An infinite buckled honeycomb sheet of BeTe, with a cell of 7.2 bohr and model ions

The sheet has two axes of 7.2 bohr at 120°, and each cell holds Be at (1/3, 2/3, 0.65) and Te at (2/3, 1/3, −0.65), given as two fractions of those axes and a height z in bohr. The atoms are clamped model ions, with Z = 2, r_c = 1 for Be, and Z = 6, r_c = 1 for Te. They repel as point charges, and attract an electron by −Z[erf(2r/r_c + 2) + erf(2r/r_c − 2)]/2r. Electrons, N = 8 per cell, move in all of three-dimensional space with kinetic energy p²/2 and repulsion 1/r (atomic units). Bound the ground-state energy per cell, e, in the limit of large periodic supercells. Then do the same for a second geometry (checkerboard sheet), with N = 8. That sheet has two perpendicular axes of 6.4 bohr, and each cell holds Be at (0, 0, 0) and Te at (1/2, 1/2, 0), given as two fractions of those axes and a height z in bohr.

Bounds are rounded outwards (lower ones down, upper ones up). Gaps, percentages and bounds on energy differences come from the printed numbers.

From below. Replace the repulsion by erf(r/s)/r with s = 1.7, which is smaller and has a positive Fourier transform. Its energy then lies above its tangent at any reference charge (Onsager). Neutralize each ion by Gaussian clouds ∝ exp(−r²/w²), with the charges Be 1.1 (w = 2.3) + 0.9 (w = 2.4); Te 6 (w = 1.9). The electrons become independent, and a cloud of charge q adds q erf(r/√(w² + s²))/r to its ion's potential, which makes it short-ranged:

r | 0.5 | 1 | 2 | 3 | 5
Be | 0.46 | −0.25 | −0.33 | −0.095 | −0.0059
Te | 1.7 | −0.47 | −0.79 | −0.19 | −0.0067

The constants per cell are −N/(s√π) = −2.655 for the electrons' self-energy, −6.993 for the clouds', and 0.657 from the leftover repulsions Σqq′ erfc(d/√(w² + w′² + s²))/d between sites at distance d. They come from these pairs, at unrounded d:

pair | d | number per cell | energy
Be–Te | 4.355 | 3 | 0.623
Be–Be | 7.200 | 3 | 0.011
Te–Te | 7.200 | 3 | 0.020
Be–Te | 8.415 | 3 | 0.003
others | – | – | 4×10⁻⁵

Neumann walls can only lower the levels, so cut space at a centred slab of thickness 13. Outside it the potential exceeds −0.0016, so nothing there lies below the Fermi level, −0.133. Each screened ion's potential is negative from the walls on, so adding its mirror images lowers the potential inside and makes it periodic. Those bands are certified with 1154 cosine and plane waves, where a Schur complement for the others costs 0.0037, and on 100 k-points, where concavity in k costs 0.014. With both allowances they sum to at least −2.235, and the occupied ones, with all but the farthest waves' part of that complement, are:

band | near k = 0 | sampled range | electrons | energy
1 | −0.540 | −0.540 to −0.487 | 2 | −1.014
2 | −0.197 | −0.306 to −0.194 | 2 | −0.528
3 | −0.133 | −0.236 to −0.133 | 2 | −0.376
4 | −0.133 | −0.167 to −0.133 | 2 | −0.302
The energies total −2.220. Concavity, the farthest waves and rounding take off another 0.015.

From above. Take Bloch orbitals that vanish on the walls (1069 waves, periodic parts frozen around each of 36 k-points). Confining the electric field to the slab can only raise its energy (Thomson), which bounds the electrostatics by an Ewald sum over mirror images, whose cores only repel. The freezing damps exchange at separation r by no more than a factor 1 − (r/20)², and what lies beyond is negative and dropped.

trial state | kinetic | ions and Hartree ≤ | exchange ≤ | e ≤ | time
unpolarized | 3.078 | −10.149 | −2.120 | −9.19 | 6 s

The lower bound depends on the clouds as follows, each with its own s. The sums list the three constants in the order above, and gaps are relative to the trial state's exchange energy.

clouds | s | constants + bands | e ≥ | gap to −9.19, over 2.120 | time
points (w = 0) | 2.5 | −1.805 − 9.027 + 0.114 − 1.719 | −12.44 | 153% | 3 s
Be 2 (w = 2.3); Te 6 (w = 1.9) | 1.7 | −2.655 − 7.003 + 0.634 − 2.203 | −11.23 | 96% | 3 s
Be 1.1 (w = 2.3) + 0.9 (w = 2.4); Te 6 (w = 1.9) | 1.7 | −2.655 − 6.993 + 0.657 − 2.235 | −11.23 | 96% | 3 s

At fixed clouds, s trades two losses, measured here in the best trial state: the dropped repulsion erfc(r/s)/r, mirror images included, and the energy of the density's fluctuations about its mean.

s | dropped repulsion | fluctuations | constants + bands | e ≥
0.77 | 0.179 | 3.90 | −5.862 − 7.929 + 0.406 − 0.451 | −13.84
1.2 | 0.439 | 1.97 | −3.761 − 7.542 + 0.495 − 0.926 | −11.74
1.7 | 0.884 | 1.07 | −2.655 − 6.993 + 0.657 − 2.235 | −11.23
2.1 | 1.34 | 0.715 | −2.149 − 6.531 + 0.840 − 3.564 | −11.41
2.5 | 1.87 | 0.506 | −1.805 − 6.077 + 1.077 − 5.026 | −11.84

The walls can also be moved in. The spreads are the electrons' uncertified rms z.

slab | potential outside ≥ | e ≥ (Neumann) | spread | e ≤ (Dirichlet) | spread
8 | −0.13 | −11.34 | 1.58 | −9.04 | 1.42
11 | −0.0098 | −11.24 | 1.55 | −9.18 | 1.55
13 | −0.0016 | −11.23 | 1.54 | −9.19 | 1.58

So −11.23 ≤ e ≤ −9.19, a gap of 0.255 per electron. Per cell it is 96% of the trial exchange energy and 22% of the upper bound's size. Narrowing the slab to 8 costs 0.11 below and 0.15 above. At s = 1.7 the two losses make up 43.3% and 52.5% of the gap, and the band sum's allowances 0.9%, which leaves 3.3% for the rest.

The second sheet. With s = 1.7 and the clouds Be 2 (w = 2.4); Te 6 (w = 1.9), the pair terms include 0.717 from 4 Be–Te at 4.525, 0.021 from 2 Be–Be at 6.400 and 0.050 from 2 Te–Te at 6.400. In a slab of 12, the floor outside is −0.0023 and the bands fill to −0.120:

band | parity | near k = 0 | sampled range | electrons | energy
1 | even in z | −0.578 | −0.578 to −0.473 | 2 | −1.059
2 | even in z | −0.162 | −0.362 to −0.162 | 2 | −0.595
3 | even in z | −0.159 | −0.301 to −0.116 | 1.84 | −0.367
4 | odd in z | −0.209 | −0.209 to −0.115 | 1.92 | −0.317
5 | even in z | −0.0009 | −0.156 to 0.080 | 0.24 | −0.032
The energies total −2.370. Concavity, the farthest waves and rounding take off another 0.019.

trial state | kinetic | ions and Hartree ≤ | exchange ≤ | e ≤ | time
unpolarized | 3.149 | −10.166 | −2.119 | −9.13 | 4 s

clouds | s | constants + bands | e ≥ | gap to −9.13, over 2.119 | time
points (w = 0) | 2.5 | −1.805 − 9.027 + 0.115 − 1.784 | −12.51 | 160% | 0.5 s
Be 2 (w = 2.4); Te 6 (w = 1.9) | 1.7 | −2.655 − 6.982 + 0.790 − 2.389 | −11.24 | 100% | 0.5 s

s | dropped repulsion | fluctuations | constants + bands | e ≥
0.77 | 0.184 | 3.90 | −5.862 − 7.915 + 0.477 − 0.510 | −13.81
1.2 | 0.458 | 1.97 | −3.761 − 7.529 + 0.586 − 1.034 | −11.74
1.7 | 0.936 | 1.08 | −2.655 − 6.982 + 0.790 − 2.389 | −11.24
2.1 | 1.43 | 0.726 | −2.149 − 6.521 + 1.021 − 3.804 | −11.46
2.5 | 2.02 | 0.517 | −1.805 − 6.069 + 1.320 − 5.380 | −11.94

slab | potential outside ≥ | e ≥ (Neumann) | spread | e ≤ (Dirichlet) | spread
7 | −0.15 | −11.41 | some at the floor | −8.90 | 1.26
10 | −0.014 | −11.25 | 1.44 | −9.11 | 1.43
12 | −0.0023 | −11.24 | 1.42 | −9.13 | 1.47

So −11.24 ≤ e ≤ −9.13, a gap of 0.264 per electron. Per formula unit, the second energy minus the first lies between −2.05 and 2.10, though the upper bounds alone differ by 0.06.